Enclosing the natural occupation numbers of quintet FeH₂

FeH₂ is linear, in the order H–Fe–H along z. It has Fe–H = 1.66 Å. Ĥ is the Coulomb Hamiltonian of 10 electrons (18 more are frozen) in 8 orbitals: 1δg³ 4σg² 3σu² 1πg² 5σg¹ of Hartree–Fock (ROHF) in def2-TZVP, and the virtual combination with the largest summed exchange integrals with them. Its rounded integrals define a finite-basis problem, not the continuum one. Energies are in mEh, with totals counted from E(ROHF) = −1263.555 Eh. The spin-averaged Fock levels are 1δg −562/−161, 4σg −467 (59% on H), 3σu −379 (100% on H), 1πg −186 (100% on Fe), 5σg −183 (99% on Fe) and 6σg 2393. Percentages are uncertified weights of orbitals on sets of like atoms and, below, of vectors in excitations i → a of the ROHF determinant (only the largest are listed).

ψ is the lowest of 40 ⁵Ag states (in D₂h), and n₁ ≥ … ≥ n₈ are the eigenvalues of its spin-summed one-electron density matrix. Given sharp floors L under its energy and β under the next level, bound them from the energies E and occupations of trial states φ: Ritz vectors in the Hartree–Fock determinant's Krylov spaces. Bounds are rounded outwards. Widths are taken from the printed bounds; other table entries, intermediate steps and diagnostics use unrounded values.

The margin (±) from Weyl's inequality is rounded up.

The second ⁵Ag level (99.7% 1δg → 5σg), rounded down, is β = 17. A verified Cholesky factorization of Ĥ − β plus a rank-one term proves that only ψ lies below it (this step needs the whole matrix, and is not timed below). A converged Temple bound gives L ≈ −1.6222. By Eckart, the angle between φ and ψ has sin²θ ≤ (E − L)/(β − L). Half of any orbital's occupation is a probability, sin²α, and no measurement separates two states by more than their angle, so α moves by at most θ. By min–max this holds for each n_k.

Krylov 6 lies 0.0018809 above L, so θ ≤ arcsin √(0.0018809/18.622) ≈ 0.01006. Its n₈ = 0.000638 has α = 0.0179, so ψ's lies between 2 sin²(0.0179 − θ) and 2 sin²(0.0179 + θ), in [0.0001, 0.0016]. Its n₃ = 1.999508 has α = 1.5551, so ψ's lies between 2 sin²(1.5551 − θ) and 2 sin²(1.5551 + θ), in [1.9986, 2]. Weyl's inequality with the trace distance gives only n₈ = 0.0006 ± 0.0201, which does not even prove it positive. The last column divides by the uncertified true n₈ = 0.000639.
φ | dimension | ms to find φ | E − L | θ ≤ | true θ (uncertified) | n₃ of φ | of ψ | n₈ of φ | of ψ | width/n₈
ROHF | 1 | <0.1 | 1.62 | 0.300 | 0.029 | 2 | [1.825, 2] | 0 | [0, 0.175] | 270
Krylov 2 | 2 | 0.2 | 0.261 | 0.119 | 0.019 | 1.9997 | [1.965, 2] | 0.0005 | [0, 0.037] | 58
Krylov 4 | 4 | 0.4 | 0.0665 | 0.0598 | 0.013 | 1.9995 | [1.988, 2] | 0.0006 | [0, 0.012] | 19
Krylov 6 | 6 | 0.4 | 0.00188 | 0.0101 | 0.00086 | 1.9995 | [1.9986, 2] | 0.0006 | [0.0001, 0.0016] | 2.3

With Krylov 6's θ ≤ 0.0101:
occupation | φ's natural orbital | in φ | α | in ψ
n₁ | 100% 3σu | 2.0000 | 1.5671 | [1.99962, 2]
n₂ | 100% 1δg | 1.9999 | 1.5639 | [1.99942, 2]
n₃ | 100% 4σg | 1.9995 | 1.5551 | [1.9986, 2]
n₄, n₅, n₆ | degenerate | 1.0000 | 0.7854 | [0.979, 1.021]
n₇ | 100% 5σg | 1.0000 | 0.7854 | [0.979, 1.021]
n₈ | 100% 6σg | 0.0006 | 0.0179 | [0.0001, 0.0016]

Between 0.02 and 1.98, a common rule for choosing active orbitals, lie n₄ to n₇, and provably no others. Lowering L by 0.1 would widen n₈ to [0, 0.017], by 1 to [0, 0.119] and by 10 to [0, 0.734].

Varying Fe–H, with new orbitals, Krylov 6 gives:
Fe–H | E − L | β − L | θ ≤ | n₃ of φ | of ψ | n₈ of φ | of ψ
1.50 Å | 0.00286 | 14 | 0.0144 | 1.9990 (4σg) | [1.9973, 1.9999] | 0.0012 (6σg) | [0.0002, 0.0031]
1.66 Å | 0.00188 | 19 | 0.0101 | 1.9995 (4σg) | [1.9986, 2] | 0.0006 (6σg) | [0.0001, 0.0016]
1.80 Å | 0.00129 | 21 | 0.00783 | 1.9997 (4σg) | [1.99922, 1.99997] | 0.0004 (6σg) | [0.00007, 0.00095]